Bottom of the lowest band, from local energies, in a simple cubic lattice with space group Pa3̄

A particle in the infinite continuum has H = −∇² + V, where

V = −4 C₁
C₁ = cos(2x + y) − cos(2x − y) + cyclic

Lengths are in units of a/2π and energies of (2πħ/a)²/2m, for a cube of side a. Reciprocal vectors G = (h, j, l) have integer entries, and |G|² = h² + j² + l². Bound the least energy E₀, which is measured from V's mean. “+ cyclic” adds the two images, under x → y → z → x, of all the terms before it in its sum.

Bounds are rounded outwards (lower ones down, upper ones up). Percentages come from the printed numbers.

Term by term V ≥ −(4×6) = −24, and subdividing the cell proves V ≥ v = −18.5. To improve on E₀ ≥ −18.5, write H = (∇ + ∇S)†·(∇ + ∇S) + ε, with S real and periodic. Here ε = V + ∇²S − |∇S|² is the local energy of exp(−S). The first term is nonnegative and annihilates exp(−S), so min ε ≤ E₀ ≤ max ε (Barta).

Build S from C₁. Each symmetrized wave C below has −∇²C = tC, so its coefficient in ∇Cᵢ·∇Cⱼ is that in CᵢCⱼ times (tᵢ + tⱼ − t)/2.

wave | t | size at most
C₁ | 5 | 6
C₂ = cos 2x + cos 2y + cos 2z | 4 | 3
C₃ = sin 2x cos y sin z + cyclic | 6 | 3
C₄ = cos 3x sin y sin 2z + cyclic | 14 | 3
C₅ = cos 4x + cos 4y + cos 4z | 16 | 3
C₆ = cos(4x + 2y) + cos(4x − 2y) + cyclic | 20 | 6

C₁² = 3 − C₂ + 4 C₃ − 4 C₄ − C₅ + (1/2) C₆, so |∇C₁|² = 15 − 3 C₂ + 8 C₃ + 8 C₄ + 3 C₅ − (5/2) C₆

For S = s₁C₁, ε has mean −15 s₁², and its terms include C₁ times −4 − 5 s₁.

The coefficient −0.8 would make ∇²S cancel V. Tuned for a term-by-term estimate, S = −0.16 C₁ gives
ε = −0.384 − 3.2 C₁ + 0.0768 C₂ − 0.2048 C₃ − 0.2048 C₄ − 0.0768 C₅ + 0.064 C₆.
The waves add up to at most 21.274 in size, so E₀ ≥ −21.66, which is no better than v.

Tuned for the true minimum, S = −0.37 C₁ gives
ε = −2.0535 − 2.15 C₁ + 0.4107 C₂ − 1.0952 C₃ − 1.0952 C₄ − 0.4107 C₅ + 0.34225 C₆.
Subdivision proves −10.25 ≤ ε ≤ 10.0 everywhere.

Since min ε is concave in S, it can be maximized numerically, and then proved by subdivision. The listed waves join S in order of their terms' sizes in the last ε above. The shortfall is measured from the upper end of −7.867 ≤ E₀ ≤ −7.866, which Ritz's method and a Schur complement give in 599 fully symmetric functions (the ground state is positive, so it has that symmetry).

waves in S | rounded coefficient of C₁ | E₀ ≥ | relative shortfall | time
C₁ | −0.37 | −10.24 | 30% | 0.1 s
+ C₃, C₄ | −0.28 | −10.04 | 28% | 4.6 s
+ C₂, C₅, C₆ | −0.50 | −8.69 | 10% | 0.7 s
+ 6 more from the previous row's ε | −0.51 | −8.39 | 6.7% | 1.1 s
+ 12 more from the previous row's ε | −0.54 | −8.12 | 3.2% | 1.6 s

Add one wave to C₁ and optimize again. C₂ with a rounded coefficient of 0.017 gives E₀ ≥ −9.97 (removing 11% of the shortfall), C₃ with 0.038 gives −10.14 (4.2%), C₄ with 0.021 gives −10.11 (5.5%), C₅ with −0.011 gives −9.91 (14%) and C₆ with 0.019 gives −9.25 (42%).

Second-order perturbation theory gives −4²×3/5 ≈ −9.600, which is provably too low, by about 22% of |E₀|.